Temple and Schur bounds for Ni₃ as a triangle

All 3 sites are Ni²⁺ (s = 1). H = Σ J Sᵢ·Sⱼ over 3 bonds (model values, cm⁻¹):
J = 12 on 1–3
J = 9 on 2–3
J = 8 on 1–2
Bound E(S), the lowest energy of total spin S, and find the ground state's spin.

Bounds are rounded outwards (lower ones down, upper ones up), and the squared elements w and the terms of Schur's sum are rounded up. Errors and differences come from the printed numbers.

With S(…) summing spins, H is H₀ = 12 S₁·S₃ + 8 S(1,3)·S₂ plus V = S₂·S₃. If S(1,3) has spin a, H₀ has Kambe's levels ε = 2 a(a+1) + 4 S(S+1) − 32. Also S₂·S₃ ≥ −1×(1 + 1) = −2.

By Weyl, a sector's nth level is at least its nth ε − 2; ρ is this bound for n = 2. Its first Kambe state has ⟨H⟩ = η ≥ E, where each bond of V adds J × projection factors × the dot product of the groups it joins. V's squared elements w to other states follow from 6j symbols, and only nonzero ones are listed. Temple gives E ≥ η − Σw/(ρ − η) if η < ρ. The Schur complement gives E ≥ L if L < ρ and Σ w/(ε − 2 − L) ≤ η − L.

S = 1, 3 multiplets: a = 0 at ε = −24, 1 at −20, 2 at −12.
  η = −24 + 0 = −24, and ρ = −22.
  To a = 1 at −20: w < 1.334
  Temple: E ≥ −24 − 1.334/2 ≥ −24.667.
  Schur: L = −24.528 works, as 1.334/2.528 ≤ 0.5277 ≤ 0.528.

S = 0, 1 multiplet: a = 1 at ε = −28.
  η = −28 + 1×(1/2)×(−2) = −29, which is E.

Diagonalization certifies −24.34983 ≤ E(1) ≤ −24.34982. Errors from that upper end, relative to η − E ≈ −24 + 24.34982 = 0.34982, with Schur and Ritz keeping the lowest Kambe states exactly:
  Weyl: ≥ −26 (472%)
  Temple: ≥ −24.667 (91%)
  1 state: ≥ −24.528 (51%), ≤ −24 (100%)
  2 states: ≥ −24.34999 (0.049%), ≤ −24.3466 (0.92%)
Second-order perturbation theory, −24 − 1.334/4 ≈ −24.334, is too high by 4.5% of η − E.

For other spins Weyl gives E(2) ≥ −6 from a = 1, E(3) ≥ 26 from a = 2. So S = 0 is lowest, by between −24.34983 + 29 = 4.65017 and −24.34982 + 29 = 4.65018 cm⁻¹.